Alignment of SiO₂ in 150 GW/cm²

Treat SiO₂ as a rigid linear rotor with B = 6.927 GHz. A nonresonant laser of 150 GW/cm², polarized linearly, acts on its polarizability anisotropy of 2.1 Å³ (B3LYP/def2-TZVPPD). The coupling is 0.3163 GHz per Å³·GW/cm². In units of B, rounded, with constants dropped and nuclear spin ignored,

H = J² − 14.4 cos²θ,

where θ is the angle between axis and field. The angular momentum J has projection M = 3 on the field. Bound the lowest energy E in this sector, and its ⟨cos²θ⟩. All claims are about this model, not about experiment.

Bounds, including derived ones and the tabulated min U and max U, are rounded outwards (lower ones down, upper ones up). Slacks come from the printed numbers.

Put c = cos θ and write the state's θ dependence as (1 − c²)^(3/2)f(c). Then H takes f to −(1 − c²)f″ + 8cf′ + (12 − 14.4c²)f. Dropping the derivatives gives E ≥ −2.40, from c = −1. The field-free state f = 1 has ⟨c⟩ = 0 and ⟨c²⟩ = 1/9, so E ≤ 10.4000.

For f = exp(∫W dc) the local energy is

U = 12 − 14.4c² + 8cW − (1 − c²)(W′ + W²),

and Barta's inequalities put E between its least and greatest values on [−1, 1]. The least is concave in W, so finding a good polynomial W is a convex problem.

W = 1.85c gives U = 10.15 − 1.1725c² + 3.4225c⁴, with minima 10.0496 at c = ±0.41.

W = 1.855c − 0.288c³ gives U ≈ 10.145 − 0.28203c² + 1.34151c⁴ − 1.15142c⁶ + 0.08294c⁸, with minima 10.1285 at c = ±0.35 and 10.1360 at c = ±1.

W = 1.85495c − 0.37597c³ + 0.1023c⁵ gives U ≈ 10.14505 − 0.0183795c² + 0.1884806c⁴ − 0.5857873c⁶ + 0.5977997c⁸ − 0.0873888c¹⁰ + 0.0104653c¹², with minima 10.144500 at c = ±0.26 and 10.144505 at c = ±0.69.

In the table, Ritz's upper bound uses a polynomial f of one degree more than W. Degree 25 gives E ≤ 10.14506600, which is 0.255 below the field-free state's energy. Slack is the distance from min U up to that bound, relative to 0.255. The moments are those of the dual optimum, an uncertified distribution on the lowest points of U.

degree of W | min U | slack | max U | Ritz | ⟨c²⟩ | time
1 | 10.049 | 38% | 12.4 | 10.1485 | 0.169 | 40 ms
3 | 10.128 | 6.7% | 10.230 | 10.145078 | 0.155 | 60 ms
5 | 10.14450 | 0.22% | 10.26 | 10.14506601 | 0.151 | 100 ms
7 | 10.144974 | 0.036% | 10.1477 | 10.14506600 | 0.151 | 100 ms
9 | 10.1450618 | 0.0016% | 10.1488 | 10.14506600 | 0.151 | 200 ms

The state of degree 25 has ⟨c²⟩ = 0.151. Altogether 10.1450618 ≤ E ≤ 10.14506600, or about 70.27 GHz for SiO₂. Ritz's bound is at least as close as Barta's in every row.

E is concave in the coupling x = 14.4 of cos²θ, with slope −⟨cos²θ⟩. Lower bounds on either side (each from its own W), with the Ritz bound at x (rounded up), therefore enclose the slope. W of degree 1 gives E ≥ 11.48 at x = 4.4 and E ≥ 7.98 at 24.4, so (11.48 − 10.15)/10 ≤ ⟨cos²θ⟩ ≤ (10.15 − 7.98)/10, or 0.133 ≤ ⟨cos²θ⟩ ≤ 0.217. W of degree 3 gives E ≥ 10.573 at x = 11.4 and E ≥ 9.642 at 17.4, so (10.573 − 10.146)/3 ≤ ⟨cos²θ⟩ ≤ (10.146 − 9.642)/3, or 0.142 ≤ ⟨cos²θ⟩ ≤ 0.168. W of degree 9 gives E ≥ 10.149576 at x = 14.37 and E ≥ 10.140544 at 14.43, so (10.149576 − 10.145066)/0.03 ≤ ⟨cos²θ⟩ ≤ (10.145066 − 10.140544)/0.03, or 0.15033 ≤ ⟨cos²θ⟩ ≤ 0.15074.

Gaps and ratios use the printed bounds unless stated. Intermediate decimals and uncertified values are each rounded from full precision. The final lower bound is the table's at degree 9.